Three-spin clusters in a Heisenberg magnet on a tree of eight sites

Site i has spin sᵢ and spin vector Sᵢ (ħ = 1). Enclose the lowest eigenvalue E₀ of
  (a) H = S₁·S₂ + S₂·S₃ + S₂·S₄ + S₄·S₅ + S₅·S₆ + S₅·S₇ + S₇·S₈, with all spins 1/2
  (b) H = S₁·S₂ + 2S₂·S₃ + S₂·S₄ + S₄·S₅ + S₅·S₆ + 2S₅·S₇ + 3S₇·S₈, with all spins 1/2
  (c) H = 3S₁·S₂ + 3S₂·S₃ + 2S₂·S₄ + 2S₄·S₅ + 3S₅·S₆ + S₅·S₇ + 3S₇·S₈, with all spins 1/2

Bounds are rounded outwards (lower ones down, upper ones up). Percentages come from the rounded numbers as printed.

(a) Giving each term its own lowest eigenvalue, E₀ ≥ −21/4. On the doublets of three spins ½, the swaps 2Sᵢ·Sⱼ + ½ act as reflections in mirrors 60° apart. So a cluster with couplings u, v, w has the levels −(u + v + w)/4 ± R/2, with R² = u² + v² + w² − uv − uw − vw, and a quartet at (u + v + w)/4. Split H into these parts:
  (1/2)S₁·S₂ + (1/2)S₂·S₃ has R² = 1/4 + 1/4 − 1/4 = 1/4, minimum −1/2
  (1/2)S₁·S₂ + (1/2)S₂·S₄ has R² = 1/4, minimum −1/2
  (1/2)S₂·S₃ + (1/2)S₂·S₄ has R² = 1/4, minimum −1/2
  S₄·S₅ + S₅·S₆ has R² = 1 + 1 − 1 = 1, minimum −1
  S₅·S₇ + S₇·S₈ has R² = 1, minimum −1
The shared terms add up: 1/2 + 1/2 = 1 for S₁·S₂, S₂·S₃, S₂·S₄. So E₀ ≥ −7/2 = −3.5.

For an upper bound, take the state with
  S₁ + S₃ (spin 1) and S₂ coupled to spin 1/2 up, with scalar product −1 and ⟨S₁ᶻ⟩ = ⟨S₃ᶻ⟩ = 1/3, ⟨S₂ᶻ⟩ = −1/6
  S₄ + S₆ (spin 1) and S₅ coupled to spin 1/2 up, with scalar product −1 and ⟨S₄ᶻ⟩ = ⟨S₆ᶻ⟩ = 1/3, ⟨S₅ᶻ⟩ = −1/6
  the singlet S₇·S₈ = −3/4
In a group of sites at its largest spin p, Sᵢ acts as sᵢ/p times the group's spin, and an inner bond gives sᵢsⱼ. The moments follow from a rule: if spins p and q are coupled to total spin S with Sᶻ = S, the first has the mean z component [S(S+1) + p(p+1) − q(q+1)]/(2S + 2). A bond between separate factors of the state gives ⟨Sᵢᶻ⟩⟨Sⱼᶻ⟩. This gives ⟨H⟩ = −1/2 − 1/2 + (−1/6)·(1/3) − 1/2 − 1/2 − 3/4 = −101/36 ≤ −2.8055.

Hence −3.5 ≤ E₀ ≤ −2.8055, a gap of 25% of the trial energy's depth below the spectrum's mean (at 0). Numerically (uncertified) E₀ ≈ −3.0446, so the lower bound has 66% of the slack.

(b) Term by term, E₀ ≥ −33/4. Split H into these parts:
  S₁·S₂ + S₂·S₃ has R² = 1, minimum −1
  S₂·S₃ + S₂·S₄ has R² = 1, minimum −1
  S₄·S₅ + S₅·S₆ has R² = 1, minimum −1
  2S₅·S₇ + 3S₇·S₈ has R² = 4 + 9 − 6 = 7, minimum −5/4 − √7/2
Here 1 + 1 = 2 for S₂·S₃. So E₀ ≥ −17/4 − √7/2 ≥ −5.5729.

For an upper bound, take 2a − 2b + c, where a = (1,4)(2,3)(5,6)(7,8), b = (1,6)(2,3)(4,5)(7,8), c = (1,4)(2,3)(5,7)(6,8) are products of singlets (↑↓ − ↓↑)/√2. Between two of them, Sᵢ·Sⱼ is −3/4 or 3/4 times the overlap if their bonds link i to j in an odd or even number of steps, and otherwise 0. So
  ⟨a|H|a⟩ = (3/4)(−2 − 1 − 3) = −9/2
  ⟨a|b⟩ = −1/2, ⟨a|H|b⟩ = (−3/8)(−2 − 1 − 1 − 3) = 21/8
  ⟨a|c⟩ = 1/2, ⟨a|H|c⟩ = (3/8)(−2 − 1 − 2 − 3) = −3
  ⟨b|H|b⟩ = (3/4)(−2 − 1 − 3) = −9/2
  ⟨b|c⟩ = −1/4, ⟨b|H|c⟩ = (−3/16)(−2 − 1 − 1 − 2 − 3) = 27/16
  ⟨c|H|c⟩ = (3/4)(−2 − 2) = −3
and ⟨H⟩ = [4·(−9/2) − 8·(21/8) + 4·(−3) + 4·(−9/2) − 4·(27/16) − 3]/[4 − 8·(−1/2) + 4·(1/2) + 4 − 4·(−1/4) + 1] = −315/64 ≤ −4.9218.

Hence −5.5729 ≤ E₀ ≤ −4.9218, a gap of 13% of the trial energy's depth below the spectrum's mean (at 0). Numerically E₀ ≈ −5.2090, so the lower bound has 56% of the slack.

(c) Term by term, E₀ ≥ −51/4. Split H into these parts:
  2S₁·S₂ + 2S₂·S₃ has R² = 4 + 4 − 4 = 4, minimum −2
  S₁·S₂ + S₂·S₄ has R² = 1, minimum −1
  S₂·S₃ + S₂·S₄ has R² = 1, minimum −1
  2S₄·S₅ + 3S₅·S₆ has R² = 7, minimum −5/4 − √7/2
  S₅·S₇ + 3S₇·S₈ has R² = 1 + 9 − 3 = 7, minimum −1 − √7/2
Here 2 + 1 = 3 for S₁·S₂, S₂·S₃; 1 + 1 = 2 for S₂·S₄. So E₀ ≥ −25/4 − √7 ≥ −8.8958.

For an upper bound, take the state with
  S₁ + S₃ (spin 1) and S₂ coupled to spin 1/2 up, with scalar product −1 and ⟨S₁ᶻ⟩ = ⟨S₃ᶻ⟩ = 1/3, ⟨S₂ᶻ⟩ = −1/6
  S₄ + S₆ (spin 1) and S₅ coupled to spin 1/2 up, with scalar product −1 and ⟨S₄ᶻ⟩ = ⟨S₆ᶻ⟩ = 1/3, ⟨S₅ᶻ⟩ = −1/6
  the singlet S₇·S₈ = −3/4
This gives ⟨H⟩ = 3·(−1/2) + 3·(−1/2) + 2·(−1/6)·(1/3) + 2·(−1/2) + 3·(−1/2) + 3·(−3/4) = −283/36 ≤ −7.8611.

Hence −8.8958 ≤ E₀ ≤ −7.8611, a gap of 13% of the trial energy's depth below the spectrum's mean (at 0). Numerically E₀ ≈ −8.1918, so the lower bound has 68% of the slack.